One electron in BH₄⁸⁺, with neighbouring nuclei 0.8 bohr apart

Nuclei of charges 1, 1, 5, 1 and 1 are fixed in that order on a line, 0.8 bohr apart. In atomic units and in the continuum, an electron has h = −∇²/2 − Σ Zₖ/rₖ. Bound its lowest level E.

Final and intermediate bounds are rounded outwards (lower ones down, upper ones up), with their coefficients rounded in the safe direction. Gaps come from the printed bounds.

1. The united atom. With kinetic shares 1/9, 1/9, 5/9, 1/9, 1/9, h is an average of atoms of charge 9, so E ≥ −9²/2 = −40.5.

2. One function on each nucleus. With K = (κ² − ∇²)/2, each 1/rₖ is K/κ on e^(−κrₖ) and at most K/(2κ) on its K-orthogonal complement (Coulomb Sturmians). In K's inner product their normalized overlap is S = (1 + κd)e^(−κd) at distance d. So h's nth level is at least −κ²/2 if Σ Zₖ + λₙ ≤ 2κ, where λₙ is the nth largest eigenvalue of SₖₗZₗ.
At κ = 7.02, S is at most 0.0241 (d = 0.8), 0.0002 (d = 1.6), 0.0001 (d = 2.4) and 0.0001 (d = 3.2), and λ₁ is at most the largest row sum with the weights 0.01, 0.03, 1, 0.03, 0.01:
nuclei 1 and 5: 1 + (0.03·0.0241 + 5·0.0002 + 0.03·0.0001 + 0.01·0.0001)/0.01 ≤ 1.173
nuclei 2 and 4: 1 + (5.01·0.0241 + 0.03·0.0002 + 0.01·0.0001)/0.03 ≤ 5.025
nucleus 3: 5 + 0.06·0.0241 + 0.02·0.0002 ≤ 5.002
As 9 + 5.025 ≤ 2·7.02, E ≥ −7.02²/2 ≥ −24.65.

3. A ball around each nucleus. For any vector field F, −∇² ≥ div F − F². Take F outward, of size Z(1 − x²) with x = r/a, in disjoint balls of radius a, and zero outside. In a ball that leaves the potential −W, with W ≤ Z²(1 − x²)²/2 + 2Zx/a + Σ Zₖ/(dₖ − ax), summed over the other nuclei at distances dₖ. That sum is convex, so it lies below its chord. The resulting quartic is convex for x ≥ 0.6, and below that x² − x⁴/2 ≥ 0.82x². Outside the balls the attraction is harmonic, so it peaks on a surface, where it's below W. Hence E ≥ −max W.
Nuclei 1 and 5, a = 0.24: the chord runs from 1/0.8 + 5/1.6 + 1/2.4 + 1/3.2 ≤ 5.105 to 1/0.56 + 5/1.36 + 1/2.16 + 1/2.96 ≤ 6.263, so
W ≤ 5.605 + 9.492x − x² + x⁴/2 ≤ max(5.605 + 0.6·9.492 − 0.36·0.82, 14.597) ≤ 14.60.
Nuclei 2 and 4, a = 0.24: the chord runs from 6/0.8 + 1/1.6 + 1/2.4 ≤ 8.542 to 6/0.56 + 1/1.36 + 1/2.16 ≤ 11.92, so
W ≤ 9.042 + 11.72x − x² + x⁴/2 ≤ max(9.042 + 0.6·11.72 − 0.36·0.82, 20.262) ≤ 20.27.
Nucleus 3, a = 0.56: the chord runs from 2/0.8 + 2/1.6 = 3.75 to 2/0.24 + 2/1.04 ≤ 10.26, so
W ≤ 16.25 + 24.37x − 25x² + 25x⁴/2 ≤ max(16.25 + 24.37²/(4·20.5), 28.12) = 28.12.
So E ≥ −28.12.

4. A trial state. Put e^(−s) at nucleus 3, with s = 5r. Its kinetic energy is (1/2)·5², and its potential is 5·v(s), with v = 1/s − (1/s + 1)e^(−2s).
Charge 5 at the centre: v = 1.
Charge 2 at distance 0.8: s = 4 and v ≥ 0.24958.
Charge 2 at distance 1.6: s = 8 and v ≥ 0.12499.
So E ≤ (1/2)·5² − 5·(5 + 2·0.24958 + 2·0.12499) ≤ −16.24.

Result: −24.65 ≤ E ≤ −16.24. Relative to the trial state's total binding, 16.24, the gaps are 149% (united atom), 51.8% (Sturmians) and 73.2% (balls). The nuclei repel by 12/0.8 + 11/1.6 + 2/2.4 + 1/3.2 ≥ 23.02, so the total is at least −1.63, above the −25/2 of separated nuclei.

Second case. Nuclei of charges 1, 1, 5, 1 and 1 are fixed in that order on a line, 1.65 bohr apart.

1. The united atom. As in the last case.

2. A ball around each nucleus.
Nuclei 1 and 5, a = 0.495: the chord runs from 1/1.65 + 5/3.3 + 1/4.95 + 1/6.6 ≤ 2.475 to 1/1.155 + 5/2.805 + 1/4.455 + 1/6.105 ≤ 3.037, so
W ≤ 2.975 + 4.603x − x² + x⁴/2 ≤ max(2.975 + 0.6·4.603 − 0.36·0.82, 7.078) ≤ 7.08.
Nuclei 2 and 4, a = 0.495: the chord runs from 6/1.65 + 1/3.3 + 1/4.95 ≤ 4.142 to 6/1.155 + 1/2.805 + 1/4.455 ≤ 5.776, so
W ≤ 4.642 + 5.675x − x² + x⁴/2 ≤ max(4.642 + 0.6·5.675 − 0.36·0.82, 9.817) ≤ 9.82.
Nucleus 3, a = 1.155: the chord runs from 2/1.65 + 2/3.3 ≤ 1.819 to 2/0.495 + 2/2.145 ≤ 4.973, so
W ≤ 14.319 + 11.82x − 25x² + 25x⁴/2 ≤ max(14.319 + 11.82²/(4·20.5), 13.639) ≤ 16.03.
So E ≥ −16.03.

3. A trial state. Put e^(−s) at nucleus 3, with s = 5r. Its kinetic energy is (1/2)·5², and its potential is 5·v(s), with v = 1/s − (1/s + 1)e^(−2s).
Charge 5 at the centre: v = 1.
Charge 2 at distance 1.65: s = 8.25 and v ≥ 0.12121.
Charge 2 at distance 3.3: s = 16.5 and v ≥ 0.060606.
So E ≤ (1/2)·5² − 5·(5 + 2·0.12121 + 2·0.060606) ≤ −14.31.

Result: −16.03 ≤ E ≤ −14.31. Relative to the trial state's total binding, 14.31, the gaps are 183% (united atom) and 12.0% (balls). The nuclei repel by 12/1.65 + 11/3.3 + 2/4.95 + 1/6.6 ≥ 11.16, so the total is at least −4.87, above the −25/2 of separated nuclei.

Third case. Nuclei of charges 1, 1, 5, 1 and 1 are fixed in that order on a line, 3 bohr apart.

1. The united atom. As in the last case.

2. A ball around each nucleus.
Nuclei 1 and 5, a = 1.05: the chord runs from 1/3 + 5/6 + 1/9 + 1/12 ≤ 1.362 to 1/1.95 + 5/4.95 + 1/7.95 + 1/10.95 ≤ 1.741, so
W ≤ 1.862 + 2.284x − x² + x⁴/2 ≤ max(1.862 + 0.6·2.284 − 0.36·0.82, 3.646) ≤ 3.65.
Nuclei 2 and 4, a = 1.05: the chord runs from 6/3 + 1/6 + 1/9 ≤ 2.278 to 6/1.95 + 1/4.95 + 1/7.95 ≤ 3.405, so
W ≤ 2.778 + 3.032x − x² + x⁴/2 ≤ max(2.778 + 0.6·3.032 − 0.36·0.82, 5.31) = 5.31.
Nucleus 3, a = 1.95: the chord runs from 2/3 + 2/6 = 1 to 2/1.05 + 2/4.05 ≤ 2.399, so
W ≤ 13.5 + 6.528x − 25x² + 25x⁴/2 ≤ max(13.5 + 6.528²/(4·20.5), 7.528) ≤ 14.02.
So E ≥ −14.02.

3. A trial state. Put e^(−s) at nucleus 3, with s = 5r. Its kinetic energy is (1/2)·5², and its potential is 5·v(s), with v = 1/s − (1/s + 1)e^(−2s).
Charge 5 at the centre: v = 1.
Charge 2 at distance 3: s = 15 and v ≥ 0.066666.
Charge 2 at distance 6: s = 30 and v ≥ 0.033333.
So E ≤ (1/2)·5² − 5·(5 + 2·0.066666 + 2·0.033333) ≤ −13.49.

Result: −14.02 ≤ E ≤ −13.49. Relative to the trial state's total binding, 13.49, the gaps are 200% (united atom) and 3.9% (balls). The nuclei repel by 12/3 + 11/6 + 2/9 + 1/12 ≥ 6.13, so the total is at least −7.89, above the −25/2 of separated nuclei.